Sums of squares for a spin-½ chain of period two with YYX, Z and X terms

Each cell n ∈ ℤ has two spins ½, with Pauli matrices (Xₙ, Yₙ, Zₙ) and (X′ₙ, Y′ₙ, Z′ₙ), and

H = Σₙ [YₙY′ₙXₙ₊₁ + Z′ₙ − 0.5 Xₙ].

Bound the ground-state energy per cell, e, by writing H as a constant plus squares.

Bounds are rounded outwards (lower ones down, upper ones up), but values after ≈ are rounded to the nearest. Gaps come from the printed numbers.

Term by term, e ≥ −2.5. Anticommuting terms do better: (Y₁Y′₁X₂ + Z′₁)² = 2, which leaves −0.5X₁, so e ≥ −√2 − 0.5 ≥ −1.915.

A square A†A has a nonnegative mean, and a Pauli string's lies in [−1, 1]. Write ≃ for equality once summed over translates.
A = 7 − 2X₁ + 4Z′₁ + 4Y₁Y′₁X₂ has A†A = 85 − 28X₁ + 56Z′₁ − 16X₁Z′₁ + 56Y₁Y′₁X₂.
The summand of H is then ≃ (1/56) A†A − 85/56 + (2/7) X₁Z′₁, so e ≥ −85/56 − 2/7 = −101/56 ≈ −1.8036.

Matrix-product states of bond dimension χ give e ≤ −1.76470 (χ = 2) and −1.765119 (χ = 4 to 32). The best product state found has −1.540569, which puts the correlation energy at about 0.224550. Gaps to −1.765119 below are fractions of that.

A semidefinite program finds the best squares built from all strings, of limited length, in a window of sites (ordered 1, 1′, 2, …), with leftover terms of H bounded by their size:

most factors | most sites spanned | window | strings | e ≥ | gap | time
1 | 1 | 4 | 13 | −2.5 | 327% | 0.02 s
1 | 1 | 12 | 37 | −2.5 | 327% | 0.02 s
2 | 2 | 4 | 40 | −1.803 | 17% | 0.03 s
2 | 2 | 10 | 112 | −1.7716 | 2.9% | 0.06 s
2 | 3 | 6 | 100 | −1.7737 | 3.8% | 0.06 s
3 | 3 | 4 | 112 | −1.803 | 17% | 0.05 s
3 | 3 | 6 | 208 | −1.7673 | 0.97% | 0.1 s
2 | 3 | 10 | 184 | −1.7705 | 2.4% | 0.09 s
3 | 3 | 8 | 304 | −1.76533 | 0.094% | 0.3 s
3 | 3 | 12 | 496 | −1.765197 | 0.035% | 0.9 s
3 | 4 | 6 | 397 | −1.7673 | 0.97% | 0.4 s
4 | 4 | 6 | 640 | −1.7673 | 0.97% | 1 s
4 | 4 | 8 | 1024 | −1.76530 | 0.081% | 5 s

So −1.765197 ≤ e ≤ −1.765119. The lower bound comes from the row (3, 3, 12), by a separate certificate that is not printed.

uncertified mean | best row's optimum | trial state
YₙY′ₙXₙ₊₁ | −0.442 | −0.442
Z′ₙ | −0.882 | −0.882
Xₙ | 0.882 | 0.882
XₙZ′ₙ | −1.000 | −1.000